Concavity in a coupling for the quantum dimer model on a graph of ten sites and 17 bonds

The bonds ⟨ij⟩ are 1–2, 1–3, 2–3, 2–4, 2–5, 3–5, 3–6, 3–7, 4–6, 4–8, 5–7, 5–8, 5–9, 6–10, 7–9, 7–10, 8–10. The states are the coverings of all sites by disjoint bonds. Each way of re-pairing two dimers has amplitude −t, and adds v to the energy of the covering that allows it. Bound the lowest eigenvalue E(v) over the whole range given, and at its midpoint the ground-state mean O of dH/dv, which is the number of possible re-pairings.
  (a) t = 2; 1 ≤ v ≤ 5
  (b) t = 2; −2 ≤ v ≤ 4
  (c) t = 1; 2 ≤ v ≤ 8
  (d) t = 1; −4 ≤ v ≤ −2

Bounds are rounded outwards (lower ones down, upper ones up). Percentages come from the rounded numbers as printed.

(a) No off-diagonal element is positive, so by Perron–Frobenius some ground state is nonnegative and has every symmetry. Up to the site permutation (1 9)(2 7)(3 5)(4 10)(6 8), the amplitudes (with their weights) are ψ₁ on [1–2 3–5 4–6 7–9 8–10] (1), ψ₂ on [1–2 3–5 4–8 6–10 7–9] (1), ψ₃ on [1–2 3–6 4–8 5–9 7–10] (2), ψ₄ on [1–2 3–7 4–6 5–9 8–10] (2), ψ₅ on [1–2 3–7 4–8 5–9 6–10] (2). The weight w counts the configurations that share an amplitude. H is symmetric for the squared norm Σ wψ², and ⟨H⟩ = Σ wψ(Hψ)/Σ wψ². On the amplitudes, H acts as
  (Hψ)₁ = 3vψ₁ − 2ψ₂ − 4ψ₄
  (Hψ)₂ = −2ψ₁ + 3vψ₂ − 4ψ₅
  (Hψ)₃ = vψ₃ − 2ψ₅
  (Hψ)₄ = −2ψ₁ + 2vψ₄ − 2ψ₅
  (Hψ)₅ = −2ψ₂ − 2ψ₃ − 2ψ₄ + 3vψ₅

For any positive ψ, the lowest level is a weighted average of the entry-by-entry ratios Hψ/ψ, as the overlap of ψ with that nonnegative ground state shows. So the least ratio is a lower bound (Barta). Barta's bound at the two ends:
  at v = 1, ψ = (59, 60, 31, 50, 52) gives Hψ = (−143, −146, −73, −122, −126) and E ≥ −2.44
  at v = 5, ψ = (4, 6, 55, 7, 13) gives Hψ = (20, 30, 249, 36, 59) and E ≥ 249/55 ≥ 4.52
A minimum of linear functions is concave, so in between E lies above the chord through these bounds: E ≥ −4.18 + 1.74v.

The trial state (5, 5, 13, 6, 7) gives
  E ≤ [−170 − 190 − 364 − 288 − 672 + (75 + 75 + 338 + 144 + 294)v]/(25 + 25 + 338 + 72 + 98) = (−1684 + 926v)/558,
so 1.040 ≤ E(3) ≤ 1.97. The midpoint's ground state is a trial state at both ends, so E(midpoint ± s) ≤ E(midpoint) ± sO. Thus (4.52 − 1.97)/2 ≤ O ≤ (1.97 + 2.44)/2, or 1.275 ≤ O ≤ 2.205. Numerically (uncertified) E(3) ≈ 1.958 and O ≈ 1.637, so the range is 57% of |O|.

(b) Now
  (Hψ)₁ = 3vψ₁ − 2ψ₂ − 4ψ₄
  (Hψ)₂ = −2ψ₁ + 3vψ₂ − 4ψ₅
  (Hψ)₃ = vψ₃ − 2ψ₅
  (Hψ)₄ = −2ψ₁ + 2vψ₄ − 2ψ₅
  (Hψ)₅ = −2ψ₂ − 2ψ₃ − 2ψ₄ + 3vψ₅

Barta's bound at the two ends:
  at v = −2, ψ = (36, 42, 7, 20, 30) gives Hψ = (−380, −444, −74, −212, −318) and E ≥ −53/5 = −10.6
  at v = 4, ψ = (7, 10, 49, 10, 16) gives Hψ = (24, 42, 164, 34, 54) and E ≥ 164/49 ≥ 3.34
The chord gives E ≥ −5.954 + 2.323v, with its left end kept and its slope rounded down.

The trial state (14, 14, 7, 12, 12) gives
  E ≤ [−1064 − 1064 − 336 − 1248 − 1584 + (588 + 588 + 98 + 576 + 864)v]/(196 + 196 + 98 + 288 + 288) = (−5296 + 2714v)/1066,
so −3.631 ≤ E(1) ≤ −2.42. The ends then give (3.34 + 2.42)/3 ≤ O ≤ (−2.42 + 10.6)/3, or 1.920 ≤ O ≤ 2.727. Numerically E(1) ≈ −2.423 and O ≈ 2.550, so the range is 32% of |O|.

(c) Now
  (Hψ)₁ = 3vψ₁ − ψ₂ − 2ψ₄
  (Hψ)₂ = −ψ₁ + 3vψ₂ − 2ψ₅
  (Hψ)₃ = vψ₃ − ψ₅
  (Hψ)₄ = −ψ₁ + 2vψ₄ − ψ₅
  (Hψ)₅ = −ψ₂ − ψ₃ − ψ₄ + 3vψ₅

Barta's bound at the two ends:
  at v = 2, ψ = (7, 10, 49, 10, 16) gives Hψ = (12, 21, 82, 17, 27) and E ≥ 82/49 ≥ 1.67
  at v = 8, ψ = (1, 1, 46, 1, 3) gives Hψ = (21, 17, 365, 12, 24) and E ≥ 365/46 ≥ 7.93
The chord gives E ≥ −0.416 + 1.043v, with its left end kept and its slope rounded down.

The trial state (0, 0, 10, 0, 1) gives
  E ≤ [−20 − 20 + (200 + 6)v]/(200 + 2) = (−40 + 206v)/202,
so 4.799 ≤ E(5) ≤ 4.91. The ends then give (7.93 − 4.91)/3 ≤ O ≤ (4.91 − 1.67)/3, or 1.006 ≤ O ≤ 1.080. Numerically E(5) ≈ 4.897 and O ≈ 1.022, so the range is 7.2% of |O|.

(d) Now
  (Hψ)₁ = 3vψ₁ − ψ₂ − 2ψ₄
  (Hψ)₂ = −ψ₁ + 3vψ₂ − 2ψ₅
  (Hψ)₃ = vψ₃ − ψ₅
  (Hψ)₄ = −ψ₁ + 2vψ₄ − ψ₅
  (Hψ)₅ = −ψ₂ − ψ₃ − ψ₄ + 3vψ₅

Barta's bound at the two ends:
  at v = −4, ψ = (41, 57, 4, 13, 37) gives Hψ = (−575, −799, −53, −182, −518) and E ≥ −575/41 ≥ −14.03
  at v = −2, ψ = (42, 53, 6, 19, 36) gives Hψ = (−343, −432, −48, −154, −294) and E ≥ −49/6 ≥ −8.17
The chord gives E ≥ −2.31 + 2.93v.

The trial state (11, 14, 1, 4, 9) gives
  E ≤ [−242 − 406 − 18 − 160 − 342 + (363 + 588 + 2 + 64 + 486)v]/(121 + 196 + 2 + 32 + 162) = (−1168 + 1503v)/513,
so −11.100 ≤ E(−3) ≤ −11.06. The ends then give (−8.17 + 11.06) ≤ O ≤ (−11.06 + 14.03), or 2.890 ≤ O ≤ 2.970. Numerically E(−3) ≈ −11.068 and O ≈ 2.930, so the range is 2.7% of |O|.